Frustrating spins 1/2 on a 7-site fragment of the face-centred cubic lattice

All 7 sites have spin s = 1/2. H = Σ J Sᵢ·Sⱼ over 10 bonds:
J = 1 on 1–4, 2–4, 3–6, 4–7, 5–6, 6–7
J = x on 1–2, 1–3, 3–5, 4–6
As x rises from 0, bound the first point x* at which the ground state's total spin changes.

Bounds are rounded outwards (lower ones down, upper ones up), and the intercepts and slopes of the states' lines are rounded up. Percentages come from the printed bounds.

Write H = A + xB. For x ≤ 0, Lieb–Mattis applies to the sublattices {1,2,3,5,7} and {4,6}, of spins 5×1/2 = 5/2 and 2×1/2 = 1, so S = 3/2. Let E be the lowest energy with S = 3/2, and F that of the other 3 sectors. Certified diagonalization (<0.1 s) gives, at x = 0:
S | multiplets | energy ≥ | slope ⟨B⟩ ≤
1/2 | 14 | −2.273 | 0.215
3/2 | 14 | −2.455 | 0.810
5/2 | 6 | −0.708 | 1.001
7/2 | 1 | 1.499 | 1.001

Split B into solvable pieces, with S(…) summing spins:
  0.5 S₁·S(2,3) ≥ −0.5×(1/2)×(1 + 1) = −0.5; likewise S₃·S(1,5)
  0.5 S₁·S₂ ≥ −0.5×(1/2)×(1/2 + 1) = −0.375; likewise S₃·S₅
  S₄·S₆ ≥ −(1/2)×(1/2 + 1) = −0.75
Pairs in several pieces get their full J: 2×0.5 = 1 on 1–2, 1–3 (and pairs equivalent by symmetry). So B ≥ −2×0.5 − 2×0.375 − 0.75 = −2.5. By Weyl, F ≥ −2.273 − 2.5x while E's state at x = 0 gives E ≤ −2.454 + 0.81x, so x* ≥ 0.181/3.31 ≥ 0.0546.

E and F are concave, so they lie above their chords and below their states' lines ⟨A⟩ + x⟨B⟩. The spin holds while one of E's lines is under F's chords, and has changed once one of F's lines is under E's chords. A coarse scan first finds the spin changed at x = 0.5, so start there.
x = 0.5: E ≥ −2.097 with line −2.375 + 0.56x, and F ≥ −2.357 (S = 1/2) with line −2.085 − 0.542x.
  −2.454 + 0.81x minus F's chord is −0.181 at 0 and 0.308 at 0.5, so x* ≥ 0.5×0.181/0.489 ≥ 0.18.
  −2.085 − 0.542x minus E's chord is 0.37 at 0 and −0.259 at 0.5, so x* ≤ 0.5×0.37/0.629 ≤ 0.30.
x = 0.25: E ≥ −2.261 with line −2.443 + 0.731x, and F ≥ −2.263 (S = 1/2) with line −2.219 − 0.169x.
  −2.443 + 0.731x minus F's chord is −0.17 at 0 and 0.00275 at 0.25, so x* ≥ 0.25×0.17/0.17275 ≥ 0.2460.
  −2.219 − 0.169x minus E's chord is 0.236 at 0 and −0.00025 at 0.25, so x* ≤ 0.25×0.236/0.23625 ≤ 0.2498.
x = 0.248: E ≥ −2.2621 with line −2.4433 + 0.7311x, and F ≥ −2.2619 (S = 1/2) with line −2.2207 − 0.1654x.
  [0, 0.248] is safe: at worst, at 0.248, −2.26198 < −2.26190.
  −2.4433 + 0.7311x minus F's chord is −0.0000872 at 0.248 and 0.002475 at 0.25, so x* ≥ 0.248 + 0.002×0.0000872/0.0025622 ≥ 0.2480.
  −2.2207 − 0.1654x minus E's chord is 0.0003808 at 0.248 and −0.00105 at 0.25, so x* ≤ 0.248 + 0.002×0.0003808/0.0014308 ≤ 0.2486.

So 0.2480 ≤ x* ≤ 0.2486. The width is 0.24% of the lower end, and Weyl's bound reached 22% of that end. To first order in x, S = 1/2 would cross at (−2.273 + 2.455)/(0.81 − 0.215) ≈ 0.306. Classical spins start to cant near 0.177. Further diagonalization finds a ground state with S = 1/2 at x = 0.25, 0.5, 1, 1.5, 2, 3, 5 and 10.